Density-matrix bounds for thionyl fluoride (SOF₂) along its umbrella motion at S, (6e, 6o)

The model geometry is Cs, with these bond lengths in Å: each S–F 1.62; S–O 1.44. Angles: F1–S–F2 93°, F1–S–O 107°. The three bonds of S make equal angles θ with a plane through it, and are tilted rigidly, at fixed azimuths, to θ = 0°, 10°, 15°, 20°, 25° and 30°. At each point H is the Coulomb Hamiltonian of 6 electrons in the 6 natural orbitals of a ¹A′ CASSCF/def2-SVP solution, with 18 inner orbitals (12 a′, 6 a″) kept full. This finite model is defined by its integrals in double precision, and its lower bounds say nothing about the continuum.

Orbitals at 25° (Cs labels; main atomic weights; outer means beyond the valence shells):
1 (a′): σ(S–O); O 2p 53%, S 3p 30%
2 (a′): σ(S–F); F 2p 61%, O 2p 18%
3 (a″): σ(S–F); F 2p 78%, S 3p 13%
4 (a′): σ*(S–F, S–O); S 3p 37%, F 2p 22%, S 3s 17%
5 (a″): mixed; S 3p 44%, F 2p 15%, non-valence 29%
6 (a′): partly outer

E(θ) is H's lowest singlet eigenvalue, in millihartree (mEh) from −670.829 hartree. The correlation energy will mean its depth below the restricted Hartree–Fock solution of H that is reached from Φ, the closed-shell determinant of these orbitals with most weight in that state. How do the lower bounds hold up along this path, and do MP2 or coupled cluster fall below them?

Energy bounds are rounded outwards (lower ones down, upper ones up), and MP2, CCSD and CCSD(T) energies towards E. The bounds' gaps, and the percentages that follow, come from the printed numbers.

⟨H⟩ is linear in the one- and two-electron density matrices (the moments), so its minimum under conditions that every state obeys is a lower bound, here certified in interval arithmetic. The minimizing moments are called the optimum. With annihilators a, occupations n = a†a and their total N, ⟨B†B⟩ ≥ 0 for any linear combination B of monomials aa (D), a†a† (Q) or a†a (G). For aaa (T1) or a†aa (T2), the three-electron terms cancel in ⟨B†B + BB†⟩ ≥ 0. The moments are spin-invariant, and obey the sum rules ⟨X(N − 6)⟩ = ⟨XS_z⟩ = 0 for X = 1 or a†a.

Full CI gives the trial state Ψ (¹A′), which is numerically exact, so the gaps below are the lower bounds' own slack.
θ | natural occupations | weight of Φ | correlation energy | E ≤
0° | 1.98 1.97 1.86 0.14 0.03 0.01 | 0.91 | 86.1 | 121.516
10° | 1.97 1.97 1.95 0.07 0.02 0.02 | 0.95 | 80.0 | 16.769
15° | 1.98 1.97 1.96 0.05 0.02 0.01 | 0.96 | 73.8 | −26.118
20° | 1.98 1.97 1.97 0.04 0.02 0.01 | 0.96 | 69.3 | −54.498
25° | 1.98 1.97 1.97 0.04 0.02 0.01 | 0.97 | 66.3 | −66.627
30° | 1.99 1.98 1.97 0.03 0.02 0.01 | 0.97 | 64.8 | −60.119

Lower bounds, with each gap as a share of the correlation energy:
θ | DQ | DQG | DQG+T1 | DQG+T1+T2
0° | 74.3 (55%) | 118.20 (3.9%) | 120.902 (0.71%) | 121.483 (0.038%)
10° | −20.5 (47%) | 15.293 (1.8%) | 16.548 (0.28%) | 16.759 (0.013%)
15° | −62.9 (50%) | −27.282 (1.6%) | −26.299 (0.25%) | −26.126 (0.011%)
20° | −90.1 (51%) | −55.386 (1.3%) | −54.640 (0.20%) | −54.503 (0.0072%)
25° | −101.8 (53%) | −67.291 (1.0%) | −66.738 (0.17%) | −66.632 (0.0075%)
30° | −97.9 (58%) | −60.611 (0.76%) | −60.204 (0.13%) | −60.122 (0.0046%)
mean seconds | 0.07 | 0.1 | 0.2 | 1

Next is the DQG optimum, uncertified. An eigenvalue is the least value of a condition's mean square over B with coefficients of norm 1 (– if above −10⁻⁵).
θ | DQG gap | largest difference from Ψ's occupations | T1 eigenvalue | T2 eigenvalue | gap closed by T1
0° | 3.316 | 0.0068 | −0.0041 | −0.0064 | 81%
10° | 1.476 | 0.0031 | −0.0021 | −0.0041 | 85%
15° | 1.164 | 0.0022 | −0.0017 | −0.0031 | 84%
20° | 0.888 | 0.0015 | −0.0012 | −0.0021 | 84%
25° | 0.664 | 0.0008 | −0.00091 | −0.0014 | 83%
30° | 0.492 | 0.0004 | −0.00075 | −0.0012 | 83%

At 0°, where the DQG gap is largest in mEh, Ψ has the leading weights |222000⟩ 0.912, |220200⟩ 0.063, |112011⟩ 0.0052 (digits are occupations of that point's natural orbitals, in order). The DQG optimum violates T1, for example on orbitals 1 [σ(S–F)], 2 [σ*(S–F)], 3 [mixed] and 5 [σ*(S–F)]. Take B₁ = a₅↓a₃↑a₁↑ and B₂ = a₅↓a₂↑a₁↑ (braces are anticommutators).
rounded mean of | Ψ | DQG
{B₁†, B₁} = n₁↑n₃↑n₅↓ + (1−n₁↑)(1−n₃↑)(1−n₅↓) = 1 − n₁↑ − n₃↑ − n₅↓ + n₁↑n₃↑ + n₁↑n₅↓ + n₃↑n₅↓ | 0.0078 | 0.0060
{B₂†, B₂} = n₁↑n₂↑n₅↓ + (1−n₁↑)(1−n₂↑)(1−n₅↓) | 0.0023 | 0.0019
{B₁†, B₂} = [n₁↑n₅↓ − (1−n₁↑)(1−n₅↓)]a†₃↑a₂↑ = −(1 − n₁↑ − n₅↓)a†₃↑a₂↑ | 0.0041 | 0.0046
In the last column the cross term's size exceeds the Cauchy–Schwarz limit √(0.0060×0.0019) = 0.0034. For B = B₁ − 2B₂, ⟨B†B + BB†⟩ = 0.0060 + 4×0.0019 − 4×0.0046 = −0.0048, against 0.0006 in Ψ. Alone, this 2×2 block gives E ≥ 118.29, closing 2.7% of the gap.

That optimum also violates T2, for example on orbitals 1 [σ(S–F)], 2 [σ*(S–F)] and 3 [mixed]. Take B₁ = a†₃↓a₂↑a₁↑, B₂ = a†₂↓a₃↑a₁↑ and B₃ = a†₁↓a₃↑a₂↑.
rounded mean of | Ψ | DQG
{B₁†, B₁} = n₁↑n₂↑(1−n₃↓) + (1−n₁↑)(1−n₂↑)n₃↓ = n₃↓ + n₁↑n₂↑ − n₁↑n₃↓ − n₂↑n₃↓ | 0.0639 | 0.0641
{B₂†, B₂} = n₁↑(1−n₂↓)n₃↑ + (1−n₁↑)n₂↓(1−n₃↑) | 0.0075 | 0.0086
{B₃†, B₃} = (1−n₁↓)n₂↑n₃↑ + n₁↓(1−n₂↑)(1−n₃↑) | 0.0037 | 0.0019
{B₁†, B₂} = −[n₁↑ + (1−n₁↑)]a†₂↑a†₂↓a₃↓a₃↑ = −a†₂↑a†₂↓a₃↓a₃↑ | −0.0089 | −0.0159
{B₁†, B₃} = [n₂↑ + (1−n₂↑)]a†₁↑a†₁↓a₃↓a₃↑ = a†₁↑a†₁↓a₃↓a₃↑ | 0.0015 | −0.0010
{B₂†, B₃} = −[n₃↑ + (1−n₃↑)]a†₁↑a†₁↓a₂↓a₂↑ = −a†₁↑a†₁↓a₂↓a₂↑ | −0.0047 | −0.0045
For B = B₁ + 3B₂ + 4B₃, the last column gives ⟨B†B + BB†⟩ = 0.0641 + 9×0.0086 + 16×0.0019 − 6×0.0159 − 8×0.0010 − 24×0.0045 = −0.0395, against 0.0364 in Ψ. Alone, this 3×3 block gives E ≥ 118.26, closing 1.8% of the gap.

At 25°, Ψ has the leading weights |222000⟩ 0.966, |211110⟩ 0.0098, |202200⟩ 0.0039. The DQG optimum violates T2, for example on orbitals 4 [σ*(S–F, S–O)], 5 [mixed] and 6 [partly outer]. Take B₁ = a†₅↓a₆↑a₅↑ and B₂ = a†₅↓a₅↑a₄↑.
rounded mean of | Ψ | DQG
{B₁†, B₁} = n₅↑(1−n₅↓)n₆↑ + (1−n₅↑)n₅↓(1−n₆↑) = n₅↓ − n₅↑n₅↓ + n₅↑n₆↑ − n₅↓n₆↑ | 0.00536 | 0.00499
{B₂†, B₂} = n₄↑n₅↑(1−n₅↓) + (1−n₄↑)(1−n₅↑)n₅↓ | 0.00062 | 0.00010
{B₁†, B₂} = −[n₅↑(1−n₅↓) − (1−n₅↑)n₅↓]a†₆↑a₄↑ = −(n₅↑ − n₅↓)a†₆↑a₄↑ | −0.00177 | −0.00141
In the last column the cross term's size exceeds the Cauchy–Schwarz limit √(0.00499×0.00010) = 0.00071. For B = B₁ + 3B₂, ⟨B†B + BB†⟩ = 0.00499 + 9×0.00010 − 6×0.00141 = −0.00257, against 0.00032 in Ψ. Alone, this 2×2 block gives E ≥ −67.263, closing 4.2% of the gap.

That optimum also violates T1, for example on orbitals 3 [σ(S–F)], 4 [σ*(S–F, S–O)], 5 [mixed] and 6 [partly outer]. Take B₁ = a₆↑a₅↑a₃↓ and B₂ = a₅↑a₄↑a₃↓.
rounded mean of | Ψ | DQG
{B₁†, B₁} = n₃↓n₅↑n₆↑ + (1−n₃↓)(1−n₅↑)(1−n₆↑) = 1 − n₃↓ − n₅↑ − n₆↑ + n₃↓n₅↑ + n₃↓n₆↑ + n₅↑n₆↑ | 0.00675 | 0.00627
{B₂†, B₂} = n₃↓n₄↑n₅↑ + (1−n₃↓)(1−n₄↑)(1−n₅↑) | 0.00076 | 0.00010
{B₁†, B₂} = −[n₃↓n₅↑ − (1−n₃↓)(1−n₅↑)]a†₆↑a₄↑ = (1 − n₃↓ − n₅↑)a†₆↑a₄↑ | −0.00221 | −0.00164
In the last column the cross term's size exceeds the Cauchy–Schwarz limit √(0.00627×0.00010) = 0.00079. For B = B₁ + 3B₂, ⟨B†B + BB†⟩ = 0.00627 + 9×0.00010 − 6×0.00164 = −0.00267, against 0.00033 in Ψ. Alone, this 2×2 block gives E ≥ −67.277, closing 2.1% of the gap.

At 30°, Ψ has the leading weights |222000⟩ 0.968, |211110⟩ 0.011, |220200⟩ 0.0039. The DQG optimum violates T2, for example on orbitals 2, 3 [σ(S–F)], 4 [σ*(S–F)] and 5 [mixed]. Take B₁ = a†₂↓a₄↓a₃↑ and B₂ = a†₃↓a₅↓a₃↑.
rounded mean of | Ψ | DQG
{B₁†, B₁} = (1−n₂↓)n₃↑n₄↓ + n₂↓(1−n₃↑)(1−n₄↓) = n₂↓ − n₂↓n₃↑ − n₂↓n₄↓ + n₃↑n₄↓ | 0.00731 | 0.00831
{B₂†, B₂} = n₃↑(1−n₃↓)n₅↓ + (1−n₃↑)n₃↓(1−n₅↓) | 0.00639 | 0.00535
{B₁†, B₂} = −[n₃↑ + (1−n₃↑)]a†₃↓a†₄↓a₅↓a₂↓ = −a†₃↓a†₄↓a₅↓a₂↓ | −0.00659 | −0.00692
In the last column the cross term's size exceeds the Cauchy–Schwarz limit √(0.00831×0.00535) = 0.00667. For B = 3B₁ + 4B₂, ⟨B†B + BB†⟩ = 9×0.00831 + 16×0.00535 − 24×0.00692 = −0.00569, against 0.00987 in Ψ. Alone, this 2×2 block, the better of two tried, gives E ≥ −60.601, closing 2.0% of the gap.

MP2, CCSD (iterated from the CISD amplitudes) and CCSD(T) are floating-point values for the same H, on the restricted Hartree–Fock solution that Φ relaxes to.
θ | HOMO–LUMO gap (hartree) | MP2 | CCSD | CCSD(T)
0° | 0.50 | 154.7 | 122.15 | 121.74
10° | 0.78 | 43.9 | 17.02 | 16.817
15° | 0.89 | −1.8 | −25.937 | −26.084
20° | 1.01 | −32.2 | −54.363 | −54.472
25° | 1.14 | −45.6 | −66.526 | −66.609
30° | 1.28 | −39.7 | −60.060 | −60.111
All the values shown lie above the upper bounds, and so above E.

One point's lower bound and another's upper bound enclose E(0°) − E(25°), which the trial energies put at 188.143.
conditions | at least | at most | width over that
DQG | 118.20 − (−66.627) = 184.827 | 121.516 − (−67.291) = 188.807 | 2.1%
DQG+T1 | 120.902 − (−66.627) = 187.529 | 121.516 − (−66.738) = 188.254 | 0.39%
DQG+T1+T2 | 121.483 − (−66.627) = 188.11 | 121.516 − (−66.632) = 188.148 | 0.020%
DQG proves that 25° is the lowest of these points in this orbital space, whereas DQ cannot rule out 20° or 30°.